The mixture A₂B in a two-dimensional trap, with Gaussian forces

Two bosons A of mass 4 and one particle B of mass 3 move in ℝ², each with p²/2m + ½mx² (ħ = ω = 1). A pair at distance r has V = 0.5 exp(−r²) for AA and V = 0.5 exp(−r²) for AB. E is the ground-state energy.

Bounds, including those on the pairs' levels, are rounded outwards (lower ones down, upper ones up). The gap and its percentage come from the printed numbers.

The total mass is 8 + 3 = 11. Post's identity makes H − 1 a sum of pair terms ½wp² + ½kr² + V, with k = mm′/11 and w = (m + m′)²/(11mm′). Bazley's projection certifies their levels.
pair | number | k | w | √(wk) | first order | level ≥
AA | 1 | 16/11 | 4/11 | 0.7273 | 0.7273 + 0.3333 | 1.0509
AB | 2 | 12/11 | 49/132 | 0.6364 | 0.6364 + 0.3158 | 0.9398
So E ≥ 1 + 1.0509 + 2 × 0.9398 = 3.9305.

The internal kinetic energy of A₂ can be reshared, since any normalized mix of pᵢ − P/N, pⱼ − P′/N′ and two species' relative momentum is conjugate to r, with P and P′ their total momenta. A share s from N bosons of total mass M gives like pairs w = 4s/M, and n unlike pairs √w = Σ√(s(N − 1)²/Mn) + √((M + M′)²/11MM′n). A gives 0.74 (was 8/11) to AA and 0.26 (was 3/11) to AB (0.14 s to optimize).
pair | w, rounded down | √(wk) | first order | level ≥
AA | 0.74 × 1/2 ≥ 0.37000 | 0.7336 | 0.7336 + 0.3324 | 1.0563
AB | [√(0.26 × 1/16) + √(11/48)]² ≥ 0.36746 | 0.6331 | 0.6331 + 0.3164 | 0.9371
Now E ≥ 1 + 1.0563 + 2 × 0.9371 = 3.9305.

From above take exp(−½Σar²), with a = 1.2 for AA and 0.9 for AB. A pair has ⟨r²⟩ = R and ⟨exp(−r²)⟩ = (1 + R)^(−1), where R is its resistance in a network of conductances a. Modes within A have stiffness 2 × 1.2 + 1 × 0.9 = 3.3. Energies are rounded up.
pair | R | (1/2)a(1/m + 1/m′) | (1/2)kR | ⟨V⟩ | all such pairs
AA | 2/3.3 ≈ 0.60606 | 0.30000 | 0.44078 | 0.31133 | 1.05211
AB | (1/2)/3.3 + 1/1.800 ≈ 0.70707 | 0.26250 | 0.38568 | 0.29290 | 1.88216
With the centre of mass, E ≤ 3.9343.

So 3.9305 ≤ E ≤ 3.9343. The gap 0.0038 is 0.42% of the trial state's Σ|⟨V⟩| = 0.897, and resharing gained nothing. Gaussians of the unrounded widths overshoot the reshared levels by totals of 0.0011 for AA and 0.0026 for AB, leaving 0.0001 for the trial state's extra kinetic energy and rounding.

Changing only AB gives:
V for AB | A's share to AB | Post | reshared | upper
−0.5 exp(−r²) | 0.43 | 2.670 | 2.682 | 2.686
0.25 exp(−r²) | 0.3 | 3.633 | 3.633 | 3.636
exp(−r²) | 0.19 | 4.480 | 4.484 | 4.501